Bounds on the lowest ²Σ⁺ and ⁴Σ⁺ levels of BeLiHe⁶⁺ (line with spacings R and 2R, R = 0.8 bohr)

Three electrons move in the continuum around fixed nuclei: Li, He and Be lie on a line in that order, with spacings R and 2R, where R = 0.8. In atomic units Ĥ = h₁ + h₂ + h₃ + 1/r₁₂ + 1/r₁₃ + 1/r₂₃, with h = −∇²/2 − 3/r_Li − 2/r_He − 4/r_Be. Energies omit the nuclear repulsion, 6/0.8 + 8/1.6 + 12/2.4 = 17.5. The point group is C∞v, of whose rotations about the z axis only multiples of 45° are used to sort the states. In each of the sectors ²Σ⁺ (totally symmetric) and ⁴Σ⁺, the levels are E₀ ≤ E₁ ≤ …, with each multiplet counted once. Enclose E₀.

Bounds are rounded outwards (lower ones and ρ down, upper ones up). Percentage gaps come from the printed numbers.

The simplest bound unites the centres. With the hydrogen-like g_A = −∇²/2 − 9/r_A, h = (1/3)g_Li + (2/9)g_He + (4/9)g_Be, so dropping the repulsion and filling each g's shells gives at least −91.125 for doublets (1s² 2s) and −60.75 for quartets (1s 2s 2p). The states of h below −2.55 are counted by the eigenvalues above 1 of its Birman–Schwinger kernel. Expanding that in 1518 Sturmians, with a bound on the rest, shows that eigenvalue number 18 is at most 0.967, so there are only 17: 7×σ + 4×π + δ. Gaussian orbitals |i⟩ approximate those, and 5×σ + 3×π more allow for correlation. Bounds on their residuals prove h ≥ Σ eᵢ|i⟩⟨i| − 2.55(1 − P), where P projects on all 28. These are the main ones used below, with their radius about the centre of charge, their mean inverse distance from each kind of centre (which shows where they sit) and their e:

orbital | √⟨r²⟩ | ⟨1/r_Li⟩ | ⟨1/r_He⟩ | ⟨1/r_Be⟩ | e
1σ | 1.21 | 0.42 | 0.64 | 3.97 | −10.522
2σ | 1.14 | 2.63 | 1.76 | 0.49 | −9.081
3σ | 1.02 | 1.58 | 1.80 | 0.72 | −6.451
1π | 1.34 | 0.75 | 0.93 | 0.72 | −4.757
4σ | 1.4 | 0.81 | 1.18 | 0.94 | −4.302
5σ | 2.0 | 0.42 | 0.52 | 1.04 | −3.874
6σ | 1.9 | 0.89 | 0.68 | 0.63 | −3.543
1δ | 1.9 | 0.52 | 0.61 | 0.52 | −3.046

Without repulsion a configuration has its bare energy, the sum of its e. Bazley's projection restores part of the repulsion: by Cauchy–Schwarz, 1/r₁₂ is at least the operator that is (Q r₁₂ Q)⁻¹ on a set Q of orbital pairs and 0 elsewhere. One use of it is to split Ĥ into pairs, as half the sum of hᵢ + hⱼ + 2/rᵢⱼ. Each term is then above −18.652 (³Σ⁺) as a triplet and −18.658 (¹Σ⁺) as a singlet. That gives (3/4)(−18.652 − 18.658) ≥ −27.983 for doublets, which have on average 3/2 pairs of each kind, and (3/2)(−18.652) ≥ −27.978 for quartets, whose three pairs are all triplets. With the three projected repulsions kept together, a state with an electron outside P is only known to lie above the other two electrons' bound plus that electron's −2.55. That is a ceiling on the bounds, at −19.160 − 2.55 = −21.710 for doublets and −19.124 − 2.55 = −21.674 for quartets. With all pairs in Q, the sectors with the lowest bounds are:

sector | lowest configuration | bare | configurations | E₀ ≥
²Σ⁺ | (1σ)² 2σ | −10.522 − 10.522 − 9.081 = −30.125 | 1221 | −27.071
²Π | (1σ)² 1π | −10.522 − 10.522 − 4.757 = −25.801 | 1533 | −22.626
²Δ | (1σ)² 1δ | −10.522 − 10.522 − 3.046 = −24.090 | 831 | ceiling
⁴Σ⁺ | 1σ 2σ 3σ | −10.522 − 9.081 − 6.451 = −26.054 | 493 | −24.015
⁴Π | 1σ 2σ 1π | −10.522 − 9.081 − 4.757 = −24.360 | 700 | −22.529
⁴Δ | 1σ 2σ 1δ | −10.522 − 9.081 − 3.046 = −22.649 | 367 | ceiling

The next bare energies in ²Σ⁺ are 1σ (2σ)² at −28.684, (1σ)² 3σ at −27.495 and 1σ 2σ 3σ at −26.054. The next bare energies in ⁴Σ⁺ are 1σ 2σ 4σ at −23.905, 1σ 2σ 5σ at −23.477 and 1σ 2σ 6σ at −23.146. With Q limited to pairs of the lowest orbitals (22 s in all), the ceiling and the first two levels' bounds are:

orbitals | ²Σ⁺ ceiling | E₀ ≥ | E₁ ≥ | ⁴Σ⁺ ceiling | E₀ ≥ | E₁ ≥
2 | −21.818 | −27.395 | −26.457 | −21.695 | −25.597 | −23.448
3 | −21.815 | −27.355 | −26.361 | −21.681 | −24.185 | −23.434
5 | −21.814 | −27.354 | −26.358 | −21.681 | −24.185 | −23.434
8 | −21.793 | −27.322 | −26.331 | −21.679 | −24.117 | −23.004
12 | −21.770 | −27.280 | −26.305 | −21.677 | −24.091 | −22.186
17 | −21.767 | −27.273 | −26.293 | −21.677 | −24.078 | −22.172
22 | −21.729 | −27.178 | −26.232 | −21.674 | −24.049 | −22.134
28 | −21.710 | −27.071 | −26.174 | −21.674 | −24.015 | −22.097

For a normalized ψ of K symmetrized correlated Gaussians, λ = ⟨Ĥ⟩ is an upper bound and r = (Ĥ − λ)ψ is the residual. If λ < ρ ≤ E₁, then (Ĥ − E₀)(Ĥ − ρ) ≥ 0, which gives Temple's E₀ ≥ λ − ‖r‖²/(ρ − λ). Even with half its kinetic energy, h is certified to stay above −23. So with T the electrons' kinetic energy and any s > 0, Ĥ + c ≥ (T + s)/2 for c = 69 + s/2. Dividing the product by Ĥ + c discounts the residual's short wavelengths, and gives the weighted bound E₀ ≥ λ − μ(ρ + c)/(ρ − λ) for a certified μ ≥ 2⟨r|(T + s)⁻¹|r⟩. Both norms are rounded up far enough to cover the rounding of λ.

²Σ⁺ has ρ = −26.174, s = 20 and c = 79:

K | λ | ‖r‖² | μ | Temple's bound | weighted bound | seconds
4 | −26.409 | 106 | 0.544 | −477.5 | −148.696 | 0.2
8 | −26.672 | 85.8 | 0.254 | −199.0 | −53.616 | 0.4
16 | −26.782 | 56.5 | 0.0832 | −119.8 | −34.011 | 1
32 | −26.820 | 33.1 | 0.0253 | −78.1 | −28.889 | 2.5
64 | −26.832 | 20.2 | 0.00845 | −57.6 | −27.511 | 8.6
128 | −26.836 | 10.2 | 0.00184 | −42.3 | −26.983 | 32
256 | −26.8367 | 4.56 | 0.000319 | −33.72 | −26.8622 | 130

In the last row ρ − λ = 0.6627, so the weighted bound subtracts 0.000319·52.826/0.6627 ≤ 0.0255.

⁴Σ⁺ has ρ = −22.097, s = 20 and c = 79:

K | λ | ‖r‖² | μ | Temple's bound | weighted bound | seconds
4 | −23.405 | 106 | 0.785 | −104.5 | −57.556 | 0.2
8 | −23.738 | 74.5 | 0.320 | −69.2 | −34.835 | 0.5
16 | −23.894 | 49.5 | 0.127 | −51.5 | −27.916 | 1.1
32 | −23.956 | 32.5 | 0.0459 | −41.5 | −25.361 | 3.1
64 | −23.976 | 19.0 | 0.0133 | −34.1 | −24.379 | 9.0
128 | −23.9822 | 8.36 | 0.00263 | −28.42 | −24.0616 | 33
256 | −23.9832 | 4.25 | 0.000494 | −26.24 | −23.9982 | 130

In the last row ρ − λ = 1.8862, so the weighted bound subtracts 0.000494·56.903/1.8862 ≤ 0.0150.

Here are the lower bounds together. In brackets is each one's gap to the best upper bound, relative to the ionization energy (the ion's ground energy, from a separate trial function, less this level's upper bound: −19.138 + 26.836 = 7.698 for ²Σ⁺) and the mean electron repulsion (2.035 for ⁴Σ⁺).

method | ²Σ⁺ | ⁴Σ⁺
united centres | −91.125 (835%) | −60.75 (1807%)
bare | −30.125 (43%) | −26.054 (102%)
pairs | −27.983 (15%) | −27.978 (196%)
Bazley, 28 orbitals | −27.071 (3.0%) | −24.015 (1.6%)
Temple | −33.72 (89%) | −26.24 (111%)
weighted | −26.8622 (0.33%) | −23.9982 (0.74%)
E₀ ∈ | [−26.8622, −26.8367] | [−23.9982, −23.9832]

⁴Σ⁺ − ²Σ⁺ is in [2.8385, 2.8790], and the first row whose bound on ⁴Σ⁺ proves that order is "bare". Adding 17.5 for the centres puts ²Σ⁺ above −9.363, at least 8.734 above separated ground-state Be²⁺ + Li²⁺ + He²⁺ (at most −(4 − 5/16)² − 9/2 ≤ −18.097, by a screened 1s² trial function). Adding 17.5 for the centres puts ⁴Σ⁺ above −6.499, at least 8.001 above separated ground-state Be³⁺ + Li²⁺ + He⁺ (−8 − 9/2 − 2 = −14.5). The lowest doublet is ²Σ⁺, as the same methods give ²Π ≥ −22.626 and at least −21.710 in every other sector. The lowest quartet is ⁴Σ⁺, as the same methods give ⁴Π ≥ −22.529 and at least −21.674 in every other sector. The last trial functions have these means, which are not bounds (Σ runs over the electrons or their pairs, and equivalent centres are averaged):

state | kinetic energy | r₁₂ | Σ1/rᵢⱼ | Σ1/r_Li | Σ1/r_He | Σ1/r_Be
²Σ⁺ | 17.890 | 1.70 | 3.106 | 3.621 | 2.971 | 7.757
⁴Σ⁺ | 16.576 | 1.77 | 2.035 | 4.582 | 4.088 | 5.168